Testing a trial state with one node for a Hulthén potential with exponential terms

(a) A particle in three dimensions has H = −∇² + V with V = −10/(e^r − 1) − e^(−r) + 10e^(−2r) (ħ²/2m = 1). E₀ < E₁ < … are its levels among s states. On u = rψ, with u(0) = 0, H acts as −u″ + Vu. Put z = 1 − e^(−r) ∈ (0, 1), so that z′ = 1 − z and V = −10/z + 19 − 19z + 10z². The state u = (z − 1/6)φ with φ = z e^(−4r) has as many nodes as the eigenfunction of E₁, and mean energy C. Prove or refute the claim E₁ ≤ C.
(b) As in (a), with V = −10/(e^r − 1) − 6e^(−r) + 10e^(−2r) (which becomes −10/z + 14 − 14z + 10z²).
(c) As in (a), with V = −10/(e^r − 1) − 16e^(−r) + 10e^(−2r) (which becomes −10/z + 4 − 4z + 10z²) and φ = z e^(−5r).

Bounds are rounded outwards (lower ones down, upper ones up), and C is rounded towards E₁. Gaps and percentages come from the rounded numbers as printed.

(a) The variational principle covers the trial state only if it is orthogonal to the exact lowest state. Here u′/φ = −1/(6z) + 17/6 − 6z. Averaging over the normalized φ², ⟨zⁿ⁺¹⟩/⟨zⁿ⟩ = (n + 3)/(n + 11), so ⟨1/z²⟩ = 45, ⟨1/z⟩ = 5, ⟨z⟩ = 3/11, ⟨z²⟩ = 1/11, ⟨z³⟩ = 5/143 and ⟨z⁴⟩ = 15/1001. Then
  norm = ⟨1/36 − z/3 + z²⟩ = 1/36 − 1/11 + 1/11 = 1/36
  kinetic = ⟨1/(36z²) − 17/(18z) + 361/36 − 34z + 36z²⟩ = 5/4 − 85/18 + 361/36 − 102/11 + 36/11 = 5/9
  potential = ⟨−5/(18z) + 139/36 − 607z/36 + 461z²/18 − 67z³/3 + 10z⁴⟩ = −25/18 + 139/36 − 607/132 + 461/198 − 335/429 + 150/1001 = −3865/9009
so C = (5/9 − 3865/9009)/(1/36) = 4560/1001 > 4.555.

The Hulthén potential V₀ = −10/z has levels eₙ = −(10 + (n + 1)²)²/(2n + 2)² while (n + 1)² < 10, and a continuum from −10. Since
  V − V₀ − 399/40 = 361/40 − 19z + 10z² = 10(z − 19/20)² ≥ 0
min–max gives E₁ ≥ −49/4 + 399/40 = −91/40.

A second Ritz value is always an upper bound. Take φ = z e^(−r) and the orthogonal χ = (z − 3/5)φ. Matrix elements are taken as (g, Hh) = ∫(g′h′ + Vgh). Averaging over the normalized φ², ⟨zⁿ⁺¹⟩/⟨zⁿ⟩ = (n + 3)/(n + 5), so ⟨1/z²⟩ = 6, ⟨1/z⟩ = 2, ⟨z⟩ = 3/5, ⟨z²⟩ = 2/5, ⟨z³⟩ = 2/7 and ⟨z⁴⟩ = 3/14. Then
  (φ, Hφ) = ⟨1/z² − 14/z + 23 − 19z + 10z²⟩ = 6 − 28 + 23 − 57/5 + 4 = −32/5
  (φ, Hχ) = ⟨−3/(5z²) + 52/(5z) − 154/5 + 182z/5 − 25z² + 10z³⟩ = −18/5 + 104/5 − 154/5 + 546/25 − 10 + 20/7 = 192/175
  (χ, Hχ) = ⟨9/(25z²) − 186/(25z) + 817/25 − 1471z/25 + 272z²/5 − 31z³ + 10z⁴⟩ = 54/25 − 372/25 + 817/25 − 4413/125 + 544/25 − 62/7 + 15/7 = −261/875
  ‖χ‖² = ⟨9/25 − 6z/5 + z²⟩ = 9/25 − 18/25 + 2/5 = 1/25
The Ritz values solve (E + 32/5)(E + 261/35) = 36864/1225, so E₀ ≤ −97/14 − √((37/70)² + 36864/1225) < −12.439 and E₁ ≤ −97/14 + √((37/70)² + 36864/1225) = √5953/14 − 97/14 < −1.417. That is less than C, so the claim is true here.

So −2.275 ≤ E₁ ≤ −1.417, a gap of 6.2% of the spacing E₁ − E₀ (13.9). Numerically (uncertified) E₁ ≈ −1.4593. On the same scale the lower bound misses it by 5.9%, and the upper by 0.30%.

(b) Here u′/φ = −1/(6z) + 17/6 − 6z. Averaging over the normalized φ², ⟨zⁿ⁺¹⟩/⟨zⁿ⟩ = (n + 3)/(n + 11), so ⟨1/z²⟩ = 45, ⟨1/z⟩ = 5, ⟨z⟩ = 3/11, ⟨z²⟩ = 1/11, ⟨z³⟩ = 5/143 and ⟨z⁴⟩ = 15/1001. Then
  norm = ⟨1/36 − z/3 + z²⟩ = 1/36 − 1/11 + 1/11 = 1/36
  kinetic = ⟨1/(36z²) − 17/(18z) + 361/36 − 34z + 36z²⟩ = 5/4 − 85/18 + 361/36 − 102/11 + 36/11 = 5/9
  potential = ⟨−5/(18z) + 67/18 − 271z/18 + 341z²/18 − 52z³/3 + 10z⁴⟩ = −25/18 + 67/18 − 271/66 + 31/18 − 20/33 + 150/1001 = −415/819
so C = (5/9 − 415/819)/(1/36) = 160/91 > 1.758.

Let ξ = P exp(−∫W dr) have one node. States that vanish at ξ's node form a subspace of codimension one, on which Barta's argument works on each side, so E₁ ≥ inf U with U = Hξ/ξ = V + W′ − W² + (2WP′ − P″)/P. W is chosen to cancel the pole, and primes mean d/dr. Take P = z − 17/50 and W = 12/5 − 493/(500z). Then
  2WP′ − P″ = −493/(250z) + 1943/250 − 29z/5 = (29/(5z) − 29/5)(z − 17/50)
  V + W′ − W² = 3451/(250000z²) − 15633/(2500z) + 206/25 − 14z + 10z²
  U = 3451/(250000z²) − 1133/(2500z) + 61/25 − 14z + 10z²
  z²(U + 25/8) = 3451/250000 − 1133z/2500 + 1113z²/200 − 14z³ + 10z⁴ = 10(z² − 7z/10 + 7/200)² + z(23/625 − 7z/200) + 777/500000 ≥ 0
so E₁ ≥ −25/8 = −3.125.

Take φ = z e^(−3r/2) and the orthogonal χ = (z − 1/2)φ. Averaging over the normalized φ², ⟨zⁿ⁺¹⟩/⟨zⁿ⟩ = (n + 3)/(n + 6), so ⟨1/z²⟩ = 10, ⟨1/z⟩ = 5/2, ⟨z⟩ = 1/2, ⟨z²⟩ = 2/7, ⟨z³⟩ = 5/28 and ⟨z⁴⟩ = 5/42. Then
  (φ, Hφ) = ⟨1/z² − 15/z + 81/4 − 14z + 10z²⟩ = 10 − 75/2 + 81/4 − 7 + 20/7 = −319/28
  (φ, Hχ) = ⟨−1/(2z²) + 19/(2z) − 229/8 + 119z/4 − 19z² + 10z³⟩ = −5 + 95/4 − 229/8 + 119/8 − 38/7 + 25/14 = 19/14
  (χ, Hχ) = ⟨1/(4z²) − 23/(4z) + 441/16 − 201z/4 + 171z²/4 − 24z³ + 10z⁴⟩ = 5/2 − 115/8 + 441/16 − 201/8 + 171/14 − 30/7 + 25/21 = −107/336
  ‖χ‖² = ⟨1/4 − z + z²⟩ = 1/4 − 1/2 + 2/7 = 1/28
The Ritz values solve (E + 319/28)(E + 107/12) = 361/7, so E₀ ≤ −853/84 − √((26/21)² + 361/7) < −17.442 and E₁ ≤ −853/84 + √((26/21)² + 361/7) < −2.867. That is less than C, so the claim is true here.

So −3.125 ≤ E₁ ≤ −2.867, a gap of 1.6% of the spacing E₁ − E₀ (16.1). Numerically (uncertified) E₁ ≈ −2.8763. On the same scale the lower bound misses it by 1.5%, and the upper by 0.058%.

(c) Here u′/φ = −1/(6z) + 3 − 7z. Averaging over the normalized φ², ⟨zⁿ⁺¹⟩/⟨zⁿ⟩ = (n + 3)/(n + 13), so ⟨1/z²⟩ = 66, ⟨1/z⟩ = 6, ⟨z⟩ = 3/13, ⟨z²⟩ = 6/91, ⟨z³⟩ = 2/91 and ⟨z⁴⟩ = 3/364. Then
  norm = ⟨1/36 − z/3 + z²⟩ = 1/36 − 1/13 + 6/91 = 55/3276
  kinetic = ⟨1/(36z²) − 1/z + 34/3 − 42z + 49z²⟩ = 11/6 − 6 + 34/3 − 126/13 + 42/13 = 55/78
  potential = ⟨−5/(18z) + 31/9 − 103z/9 + 101z²/18 − 22z³/3 + 10z⁴⟩ = −5/3 + 31/9 − 103/39 + 101/273 − 44/273 + 15/182 = −937/1638
so C = (55/78 − 937/1638)/(55/3276) = 436/55 > 7.92.

The Hulthén potential V₀ = −11/z has levels eₙ = −(11 + (n + 1)²)²/(2n + 2)² while (n + 1)² < 11, and a continuum from −11. Since
  z(V − V₀ − 32/5) = 1 − 12z/5 − 4z² + 10z³ = 10z(z − 2/5)² + 4(z − 1/2)² ≥ 0
min–max gives E₁ ≥ −225/16 + 32/5 = −613/80.

Take φ = z e^(−2r) and the orthogonal χ = (z − 3/7)φ. Averaging over the normalized φ², ⟨zⁿ⁺¹⟩/⟨zⁿ⟩ = (n + 3)/(n + 7), so ⟨1/z²⟩ = 15, ⟨1/z⟩ = 3, ⟨z⟩ = 3/7, ⟨z²⟩ = 3/14, ⟨z³⟩ = 5/42 and ⟨z⁴⟩ = 1/14. Then
  (φ, Hφ) = ⟨1/z² − 16/z + 13 − 4z + 10z²⟩ = 15 − 48 + 13 − 12/7 + 15/7 = −137/7
  (φ, Hχ) = ⟨−3/(7z²) + 62/(7z) − 179/7 + 124z/7 − 58z²/7 + 10z³⟩ = −45/7 + 186/7 − 179/7 + 372/49 − 87/49 + 25/21 = 232/147
  (χ, Hχ) = ⟨9/(49z²) − 228/(49z) + 1153/49 − 1982z/49 + 1238z²/49 − 88z³/7 + 10z⁴⟩ = 135/49 − 684/49 + 1153/49 − 5946/343 + 1857/343 − 220/147 + 5/7 = −388/1029
  ‖χ‖² = ⟨9/49 − 6z/7 + z²⟩ = 9/49 − 18/49 + 3/14 = 3/98
The Ritz values solve (E + 137/7)(E + 776/63) = 107648/1323, so E₀ ≤ −77/3 < −25.66 and E₁ ≤ −56/9 < −6.22. That is less than C, so the claim is true here.

So −7.67 ≤ E₁ ≤ −6.22, a gap of 7.2% of the spacing E₁ − E₀ (20.1). Numerically (uncertified) E₁ ≈ −6.336. On the same scale the lower bound misses it by 6.6%, and the upper by 0.58%.